From density inequalities to an energy bound: Ag¹¹⁺

Ag¹¹⁺ (krypton-like silver) has 36 electrons and a fixed nucleus, with H = Σᵢ(−½∇ᵢ² − 47/rᵢ) + W (continuum, nonrelativistic, atomic units), where W sums 1/rᵢⱼ over 630 pairs. A state with density ρ has kinetic energy T ≥ K∫ρ^(5/3) with K = 2.235 (Lieb–Thirring, with Frank, Hundertmark, Jex and Nam's constant), and ⟨W⟩ ≥ D(ρ) − C∫ρ^(4/3) with C = 1.68 (Lieb–Oxford), where D is the Hartree energy. Use them to bound Ag¹¹⁺'s lowest energy E.

Bounds are rounded outwards (lower ones down, upper ones up). Gaps and percentages come from the printed numbers.

The Hartree–Fock determinant [Ar] 3d¹⁰ 4s² 4p⁶ ¹S gives E ≤ −5161. It has T = 5161 against K∫ρ^(5/3) = 3800, and a repulsion 136 below its Hartree energy against the allowance C∫ρ^(4/3) = 294 (ρ spherically averaged). So Lieb–Thirring gives away 1361, or 26% of T, and Lieb–Oxford 158.

Without W, Lieb–Thirring gives E ≥ −1.471 × 47² × 36^(1/3) ≥ −10730, where the exact shells give −47²(2/2 + 8/8 + 18/18 + 8/32) ≥ −7180. To keep W, use D(ρ) ≥ ∫Vρ − D(σ), which drops D(ρ − σ) ≥ 0. Here σ is a sum of Gaussians of charges q and radii a, with the potential V = Σq erf(r/a)/r. Then E ≥ 36μ − D(σ) + ∫min[Kρ^(5/3) − Cρ^(4/3) − (47/r − V + μ)ρ], minimized over ρ at each point. With (q, a) = (0.62, 0.0085), (3.7, 0.04), (11.5, 0.13), (19.9, 0.36) and μ = −13, E ≥ −8226. That is still 1046 below the bare shells.

Instead, apply Lieb–Thirring only to a share ε of T, just to tame the concave term, and keep the rest exact. As f(ρ) = εKρ^(5/3) − Cρ^(4/3) ≥ −C²ρ/(4εK), that costs about εT + 36C²/(4εK) = 5161ε + 11.4/ε, which suggests ε ≈ 0.047. The full bound is best at ε = 0.045, which leaves 36 electrons in h = −0.4775∇² − 47/r + V − C²/(0.18K), a shift of about 7.02. Then (q, a) = (1.3, 0.019), (6.1, 0.08), (17.4, 0.26), (11.3, 0.7) gives D(σ) ≤ 1836.55 (the unrounded sum of self-energies near 35.5, 186, 465, 72.8 and cross terms near 109, 97.9, 23.7, 440, 110, 297) and, per electron, the lower bounds 1s² −943.36, 2s² −146.46, 2p⁶ −136.70, 3s² −37.83, 3p⁶ −34.04, 3d¹⁰ −27.09, 4s² −17.03, 4p⁶ −15.77, so E ≥ −3679.32 − 1836.55 ≥ −5516.

A better line under f is a tangent to its convex envelope g, taken at the local value of σ: f(ρ) ≥ g(σ) + g′(σ)(ρ − σ). For ε = 0.064, g = f above ρ = (C/(2εK))³ = 203, where the determinant has about 8.9 electrons. Now h = −0.468∇² − 47/r + V + g′(σ), with (q, a) = (0.17, 0.0096), (1.2, 0.022), (6.1, 0.082), (17.5, 0.26), (11, 0.7). The tables give its terms at a few radii (adding V's parts as rounded), and then its filled levels beside the unscreened ones.

r | σ | V | g′(σ)
0.02 | 11400 | 8 + 48 + 82 + 76 + 18 = 232 | 70.3
0.05 | 1660 | 3 + 24 + 75 + 75 + 18 = 195 | 6.90
0.1 | 609 | 2 + 12 + 56 + 72 + 18 = 160 | −1.86
0.2 | 109 | 0.8 + 6.0 + 30.5 + 63.3 + 17.3 = 117.9 | −4.93
0.5 | 7.89 | 0.3 + 2.4 + 12.2 + 34.8 + 15.1 = 64.8 | −4.93
1 | 0.748 | 0.2 + 1.2 + 6.1 + 17.5 + 10.5 = 35.5 | −4.93
2 | 0.00164 | 0.09 + 0.60 + 3.05 + 8.75 + 5.50 = 17.99 | −4.93

subshell | electrons | −47²/(1.872n²) | determinant's orbital energy | level ≥
1s | 2 | −1180 | −922 | −902.11
2s | 2 | −295 | −144 | −142.51
2p | 6 | −295 | −134 | −134.38
3s | 2 | −131 | −34.3 | −35.91
3p | 6 | −131 | −30.3 | −32.47
3d | 10 | −131 | −23.1 | −25.97
4s | 2 | −73.8 | −11.5 | −15.17
4p | 6 | −73.8 | −9.96 | −13.98

With D(σ) ≤ 1836.42 (the unrounded sum of self-energies near 1.20, 26.1, 181, 470, 69.0 and cross terms near 9.59, 14.2, 12.9, 3.01, 97.3, 90.8, 21.3, 442, 107, 291) and ∫[σg′(σ) − g(σ)] ≤ 84.23, E ≥ −3536.08 − 1836.42 − 84.23 ≥ −5457. Other shares, with σ refitted, give:

ε | constant shift: E ≥ | tangent: E ≥ | gain
0.02 | −5698 | −5695 | 3
0.03 | −5561 | −5547 | 14
0.1 | −5699 | −5483 | 216
0.3 | −7219 | −5790 | 1429

Evaluating each step in the determinant splits the gap (uncertified):

step | constant, ε = 0.045 | tangent, ε = 0.064
Lieb–Oxford | 158.0 | 158.0
Lieb–Thirring on εT | 61.2 | 87.1
replacing f by a line | 129.4 | 46.0
D(ρ − σ) | 0.5 | 0.5
the rest (orbital relaxation, mesh and rounding) | 5.9 | 4.4

The pointwise, constant and tangent bounds miss the determinant by 59%, 6.9% and 5.7% of its energy. In the last, Lieb–Oxford causes 53% of the gap. The bound −5457 closes 85% of the bare shells' gap. Onsager's smearing, which needs no share of T, gives the best bound, E ≥ −5289. The pointwise, constant and tangent bounds took 0.9, 1 and 8 seconds, but the constant one started from the σ of Onsager's bound, which took 5.